Exactly solvable pieces for the spin-1/2 Heisenberg model on the three-dimensional Lieb lattice

Spins 1/2 sit on the infinite three-dimensional Lieb lattice (a simple cubic lattice with an extra site on every bond). Its 3D cell has four sites (A, B1 to B3), and B1(0,1,0) is B1 shifted by (0,1,0) cells. Each cell's six bonds are equivalent, with J = 1: A–B1, A–B1(0,1,0), A–B2, A–B2(0,0,1), A–B3, A–B3(−1,0,0).
H = Σ J Sᵢ·Sⱼ counts each bond once, with ħ = 1. Bound the ground-state energy per site, e.

Decimal bounds are rounded outwards (lower ones down, upper ones up). Gaps and percentages come from the printed numbers.

Let c be the mean of ⟨S·S⟩ over the bonds. There are 3/2 bonds per site, so e = (3/2)c. An operator inequality on a small piece, averaged over its symmetry copies, constrains c in any state. Minimizing e under such constraints gives a lower bound. A piece's sites are numbered as listed, and a sum of spins shares its letter with its quantum number.

Single bonds allow −3/4 ≤ c ≤ 1/4, so e ≥ −9/8, with the optimum c = −3/4.

Stars.
(a) On the six-arm star {A, B1, B2, B3, B1(0,1,0), B2(0,0,1), B3(−1,0,0)}, K = S₂+…+S₇ and T = S₁+K give S₁·K = (1/2)T(T+1) − (1/2)K(K+1) − 3/8, with minimum −2 at (K, T) = (3, 5/2) (next −3/2 at (2, 3/2), then −1 at (1, 1/2)). Its six bonds give 6c ≥ −2, which the last optimum's −9/2 violates.
By (a), e = (1/4)(6c) ≥ −1/2, now at c = −1/3.

Trial states give upper bounds.
Put B1, B2 and B3 down and A up in every cell. Then 6 of 6 bonds are antiparallel, so c = −1/4 and e ≤ −3/8 = −0.375.
On each antiparallel bond, with i up and j down, now apply exp(−2iθ SˣᵢSʸⱼ), and write s = sin θ, u = cos θ. These gates commute, and a partner of spin S shortens a site's mean spin by u^(2S). Summing 2S over a site's partners gives m = 6 (A) and 2 (B1, B2, B3). With g = uᵐ⁻¹, a gated bond's ⟨S·S⟩ is multiplied by gᵢgⱼ + s(gᵢ + gⱼ):
  c = −(1/4)u⁶ − (1/4)su − (1/4)su⁵
At s = 0.27, c ≈ −0.3201 and e ≤ −0.4801.

Each row keeps the pieces above it, except in the last column. Gaps run from the exact fractions above to the −0.4801 of the gated state, relative to its magnitude.
pieces added | inequalities kept for these pieces (the strongest for each left side) | e ≥ | gap | e ≥ from these and single bonds
single bonds | 2 | −1.1250 | 134% | −1.1250
stars | 1 | −0.5000 | 4.1% | −0.5000

So −0.5000 ≤ e ≤ −0.4801.